Electron capture from Be³⁺ (n = 4) into Al¹²⁺ (n = 11)

An electron in ℝ³ has H = −½Δ − 13/r_A − 4/r_B in atomic units, with A and B fixed R apart. In ξ = (r_A+r_B)/R and η = (r_B−r_A)/R, the level 14rσ of AlBe¹⁶⁺ has axial angular momentum m = 0, no node in ξ and 13 nodes in η, and 15tσ has one more in η (the names are those of the united atom). How close do their energies E come for 35 ≤ R ≤ 55?

Bounds are rounded outwards (lower ones down, upper ones up). Percentages and the tables' bounds on the gap come from the printed numbers.

A's n = 11 parabolic state with n₁ = 0, n₂ = 10 has E ≈ −0.6983 − 4/R − 660/(13R²) − 687.3/R³, and B's n = 4 state with n₂ = 3 has E ≈ −1/2 − 13/R − 117/(2R²) − 507/(2R³). To order 1/R these uncertified curves meet at 9/(24/121) = 45.4, and with all their terms at 45.2. Their combinations have 10 + 3 = 13 or 14 nodes in η.

With E = −2p²/R², 2r_Ar_B(H−E) is the sum of X = −∂(ξ²−1)∂ + p²(ξ²−1) − 17Rξ on ξ > 1 and Y = −∂(1−η²)∂ + p²(1−η²) − 9Rη on |η| < 1. Both levels use X's lowest eigenvalue α, with Y's 14th or 15th β. Those never coincide, so 14rσ and 15tσ can't cross. As α + β grows with p and vanishes at a level, the level is above a trial energy exactly when α + β > 0 there. On Laguerre and Legendre series, X and Y are diagonal plus a sum of squares. Dropping the squares beyond a cut gives exact floors under α and β, and zeroing the coefficients beyond it gives ceilings.
At R = 44.4458 and p = 28.5723, 14rσ has α ≤ −712.3017 and β ≤ 712.3002, so α + β ≤ −0.0015, and 15tσ has α ≥ −712.302 and β ≥ 712.303, so α + β ≥ 0.001. In Y, 816.4(1−η²) − 400.0η crests at η = −0.24 with the value 865.4, 153.1 above 14rσ's β ≈ 712.3, so the electron has to tunnel from B to A.

At 44.4458, cuts at N Laguerre and L Legendre terms give:
N | L | 14rσ | 15tσ | apart by at least | time
3 | 35 | [−0.840, −0.826] | [−0.827, −0.822] | overlap | 30 ms
3 | 38 | [−0.82744, −0.82652] | [−0.82671, −0.82628] | overlap | 30 ms
3 | 41 | [−0.82671, −0.82653] | [−0.82664, −0.82652] | overlap | 40 ms
4 | 41 | [−0.826551, −0.826532] | [−0.826531, −0.826523] | 0.000001 | 40 ms
4 | 45 | [−0.82653465, −0.82653383] | [−0.82652780, −0.82652700] | 0.00000603 | 40 ms
5 | 45 | [−0.82653389, −0.82653385] | [−0.82652706, −0.82652702] | 0.00000679 | 40 ms

From 35 to 55 the two trade places. The last column has each one's probability (uncertified) of being on B's side of the crest in Y's potential.
R | 14rσ | 15tσ | gap ≤ | on B
35 | [−0.931, −0.930] | [−0.887, −0.886] | 0.045 | >0.99, 0.01
44.44 | [−0.826579, −0.826578] | [−0.826555, −0.826554] | 2.5×10⁻⁵ | 0.98, 0.02
44.444 | [−0.8265467, −0.8265466] | [−0.8265368, −0.8265367] | 1.0×10⁻⁵ | 0.86, 0.14
44.4458 | [−0.826533863, −0.826533862] | [−0.826527029, −0.826527028] | 6.84×10⁻⁶ | 0.49, 0.51
44.447 | [−0.8265272, −0.8265271] | [−0.8265188, −0.8265187] | 8.5×10⁻⁶ | 0.21, 0.79
44.45 | [−0.826514, −0.826513] | [−0.826496, −0.826495] | 1.9×10⁻⁵ | 0.04, 0.96
55 | [−0.794, −0.793] | [−0.758, −0.757] | 0.037 | <0.01, >0.99

A table says nothing between its rows, but the product RE falls as R grows, by the virial theorem. So on a stretch [x, y] the gap is at least (y × 15tσ's floor at y − x × 14rσ's ceiling at x)/y. For instance,
on [52.7, 55], (52.7×0.799 − 55×0.758)/55 ≥ 0.00758;
on [50.9, 52.7], (50.9×0.804 − 52.7×0.771)/52.7 ≥ 0.00553;
on [49.5, 50.9], (49.5×0.808 − 50.9×0.781)/50.9 ≥ 0.00477;
on [44.44597, 44.44615], (44.44597×0.8265328 − 44.44615×0.8265248)/44.44615 ≥ 4.65×10⁻⁶;
on [44.44579, 44.44597], (44.44579×0.8265339 − 44.44597×0.826526)/44.44597 ≥ 4.55×10⁻⁶;
on [44.44561, 44.44579], (44.44561×0.826535 − 44.44579×0.8265271)/44.44579 ≥ 4.55×10⁻⁶;
on [35.4, 37.5], (35.4×0.924 − 37.5×0.866)/37.5 ≥ 0.00625;
on [35, 35.4], (35×0.93 − 35.4×0.883)/35.4 ≥ 0.0364.
86 stretches prove a gap of at least 4.00×10⁻⁶, 124 stretches (6.3 s) prove 6.30×10⁻⁶, and 188 stretches (8.8 s) prove 6.70×10⁻⁶. So the least gap is in [6.70×10⁻⁶, 6.84×10⁻⁶], which fixes it to 2.1%; its top end is 0.0014% of Be³⁺'s n = 4 binding energy.

The slopes of the two series differ by 9/R² + 15.5/R³ − 1302/R⁴ = 0.00441 at R = 44.4. With that, Landau–Zener theory (no bound) gives even odds of capture in one passage at the radial speed π(6.84×10⁻⁶)²/(2 ln 2 × 0.00441) = 2.4×10⁻⁸.